One electron on the bare nuclei of C₃H₃NO₂ (SMILES N#CC(=O)CO)

The 9 nuclei of C₃H₃NO₂ are fixed by this idealized Z-matrix, in bohr and degrees:
N1
C2 N1 2.2
C3 C2 2.75 N1 180
O4 C3 2.3 C2 122
C5 C3 2.85 C2 115 O4 180
O6 C5 2.7 C3 113 C2 170
H7 C5 2.05 C3 110 C2 50
H8 C5 2.05 C3 109 C2 −70
H9 O6 1.85 C5 107 C3 35
One nonrelativistic electron in ℝ³ has H = −½Δ − Σ Zᵢ/rᵢ in atomic units. We enclose the deepest levels of this ion, C₃H₃NO₂⁴³⁺.

Bounds are rounded outwards (lower ones down, upper ones up). Percentages come from the printed numbers.

Near a nucleus Z, the other 8 attract by Φ + U₁ + U₂ + …, where the multipole Uₗ has the angular mean square (Mₗrˡ)²/(2l+1), so M₁ is the field. Its 1s level should be near e = −Z²/2 − Φ. Distances are shown rounded, but all sums use them unrounded.
N1: Φ = 6/2.2 + 6/4.95 + 8/6.47 + 6/6.67 + 8/9.18 + 1/6.68 + 1/7.03 + 1/9.51 ≈ 7.344, so e ≈ −31.844. The fields, 1.2 from C2, 0.24 from C3, 0.19 from O4, 0.13 from C5 and 4 more, combine to M₁ = 1.93; M₂ = 0.668 and M₃ = 0.272.
C2: Φ = 7/2.2 + 6/2.75 + 8/4.42 + 6/4.72 + 8/7.09 + 1/5.10 + 1/5.34 + 1/7.33 ≈ 10.091, so e ≈ −28.091. The fields, 1.4 from N1, 0.79 from C3, 0.41 from O4, 0.27 from C5 and 4 more, combine to M₁ = 0.172; M₂ = 1.07 and M₃ = 0.181.
C3: Φ = 7/4.95 + 6/2.75 + 8/2.3 + 6/2.85 + 8/4.63 + 1/4.04 + 1/4.02 + 1/4.62 ≈ 11.621, so e ≈ −29.621. The fields, 1.5 from O4, 0.79 from C2, 0.74 from C5, 0.37 from O6 and 4 more, combine to M₁ = 0.505; M₂ = 0.737 and M₃ = 0.405.
O4: Φ = 7/6.47 + 6/4.42 + 6/2.3 + 6/4.53 + 8/5.20 + 1/5.94 + 1/5.73 + 1/4.41 ≈ 8.479, so e ≈ −40.479. The fields, 1.1 from C3, 0.31 from C2, 0.30 from O6, 0.29 from C5 and 4 more, combine to M₁ = 1.98; M₂ = 0.578 and M₃ = 0.219.
C5: Φ = 7/6.67 + 6/4.72 + 6/2.85 + 8/4.53 + 8/2.7 + 2×1/2.05 + 1/3.69 ≈ 10.398, so e ≈ −28.398. The fields, 1.1 from O6, 0.74 from C3, 0.39 from O4, 0.27 from C2 and 4 more, combine to M₁ = 1.15; M₂ = 0.364 and M₃ = 0.279.
O6: Φ = 7/9.18 + 6/7.09 + 6/4.63 + 8/5.20 + 6/2.7 + 1/3.85 + 1/3.86 + 1/1.85 ≈ 7.725, so e ≈ −39.725. The fields, 0.82 from C5, 0.30 from O4, 0.29 from H9, 0.28 from C3 and 4 more, combine to M₁ = 1.58; M₂ = 0.352 and M₃ = 0.165.

Cutting space into disjoint balls and their exterior, with Neumann conditions, lowers every level. For a nucleus alone in a ball of radius d, the slopes of hydrogen's regular s and p solutions at Zd give floors, in units of Z²: O (d = 1) has its first two levels above −0.501×64 and −0.159×64; N (d = 0.8) has its first two levels above −0.503×49 and −0.181×49; C (d = 0.9) has its first two levels above −0.504×36 and −0.183×36; H (d = 0.5) has no level under −3.056. In C3's ball the others attract by at most Σ Z/(distance − 0.9) ≈ 7/4.05 + 6/1.85 + 8/1.4 + 6/1.95 + 8/3.73 + 1/3.14 + 1/3.12 + 1/3.72, which rounds up to 16.9. The exterior's potential is harmonic, so it is lowest on some ball's surface. For each ball, here are that attraction, the floors under its first two levels, and the floor under the potential on its surface.
ball | others | first | second | surface
N1 | 9.6 | −34.3 | −18.5 | −18.4
C2 | 14.4 | −32.6 | −21.0 | −21.1
C3 | 16.9 | −35.1 | −23.5 | −23.6
O4 | 12.0 | −44.1 | −22.2 | −20.0
C5 | 14.7 | −32.9 | −21.3 | −21.4
O6 | 10.9 | −43.0 | −21.1 | −18.9
H9 (the worst H) | 13.5 | −16.6 | – | −15.5
So at most 6 levels lie under ρ = −23.6, set by C3's surface, and the ground energy is at least −44.1, against −968 for the united atom.

With that count, Temple's lower bound lies about σ²/(−23.6 − e) under the energy of a trial function with variance σ². A plain 1s has σ² ≈ M₁²/Z² + 9M₂²/2Z⁴ + 45M₃²/Z⁶. The factor 1 + Σ Uₗ(1/(lZ²) + r/((l+1)Z)), over l ≤ L, cancels those multipoles and gains about 9M₁²/4Z⁴ + 15M₂²/2Z⁶ + 525M₃²/8Z⁸.
N1: σ² ≈ 1.93²/49 + 0.668²/534 + 0.272²/2614 ≈ 0.077, and with every remainder bounded it is at most 0.077, costing 0.077/8.24 = 0.0093. Polarizing gains 0.0035 + 2.8×10⁻⁵ + 8.4×10⁻⁷, and leaves σ² ≤ 0.0014, 0.00016, 0.00012 for L = 1, 2, 3.
C2: σ² ≈ 0.172²/36 + 1.07²/288 + 0.181²/1037 ≈ 0.0048, and with every remainder bounded it is at most 0.0050, costing 0.0050/4.49 = 0.0011. Polarizing gains 5.1×10⁻⁵ + 0.00018 + 1.3×10⁻⁶, and leaves σ² ≤ 0.0042, 7.8×10⁻⁵, 4.5×10⁻⁵ for L = 1, 2, 3.
C3: σ² ≈ 0.505²/36 + 0.737²/288 + 0.405²/1037 ≈ 0.0091, and with every remainder bounded it is at most 0.0094, costing 0.0094/6.02 = 0.0016. Polarizing gains 0.00044 + 8.7×10⁻⁵ + 6.4×10⁻⁶, and leaves σ² ≤ 0.0023, 0.00023, 3.3×10⁻⁵ for L = 1, 2, 3.
O4: σ² ≈ 1.98²/64 + 0.578²/910 + 0.219²/5825 ≈ 0.062, and with every remainder bounded it is at most 0.062, costing 0.062/16.9 = 0.0037. Polarizing gains 0.0022 + 9.6×10⁻⁶ + 1.9×10⁻⁷, and leaves σ² ≤ 0.00056, 5.0×10⁻⁵, 3.8×10⁻⁵ for L = 1, 2, 3.
C5: σ² ≈ 1.15²/36 + 0.364²/288 + 0.279²/1037 ≈ 0.037, and with every remainder bounded it is at most 0.038, costing 0.038/4.80 = 0.0079. Polarizing gains 0.0023 + 2.1×10⁻⁵ + 3.0×10⁻⁶, and leaves σ² ≤ 0.00064, 0.00016, 6.1×10⁻⁵ for L = 1, 2, 3.
O6: σ² ≈ 1.58²/64 + 0.352²/910 + 0.165²/5825 ≈ 0.039, and with every remainder bounded it is at most 0.040, costing 0.040/16.1 = 0.0025. Polarizing gains 0.0014 + 3.5×10⁻⁶ + 1.1×10⁻⁷, and leaves σ² ≤ 0.00020, 2.1×10⁻⁵, 1.6×10⁻⁵ for L = 1, 2, 3.

Lehmann's method treats the 6 functions together: if (H−λ)(H−ρ) is negative on the span of m of them, m levels lie between λ and ρ. Terms between sites are bounded by Cauchy–Schwarz. This and Ritz's upper bounds take 0.7 s of interval arithmetic. The table has each level's enclosure without polarization, its widths before rounding as L grows, and the best enclosure.
level | near | L=0 | widths at L=1, 2, 3 | best | width/Φ
1 | O4 | [−40.4822, −40.4785] | 3×10⁻⁵, 3×10⁻⁶, 2×10⁻⁶ | [−40.480700, −40.480697] | 4×10⁻⁵%
2 | O6 | [−39.7275, −39.7249] | 1×10⁻⁵, 1×10⁻⁶, 8×10⁻⁷ | [−39.7263578, −39.7263569] | 1×10⁻⁵%
3 | N1 | [−31.8531, −31.8437] | 0.0002, 2×10⁻⁵, 1×10⁻⁵ | [−31.84730, −31.84727] | 0.0004%
4 | C3 | [−29.6222, −29.6206] | 0.0004, 4×10⁻⁵, 7×10⁻⁶ | [−29.621181, −29.621174] | 6×10⁻⁵%
5 | C5 | [−28.4063, −28.3983] | 0.0001, 3×10⁻⁵, 1×10⁻⁵ | [−28.40071, −28.40068] | 0.0003%
6 | C2 | [−28.0923, −28.0911] | 0.0009, 2×10⁻⁵, 1×10⁻⁵ | [−28.09143, −28.09140] | 0.0003%

The O levels spread over at least 0.754, from O4 up to O6. The C levels spread over at least 1.52, from C3 up to C2. To more digits N1's e is in [−31.8437404, −31.8437403], so level 3 lies between 0.00352 and 0.00356 below it. The balls' −44.1 was 8.9% too low.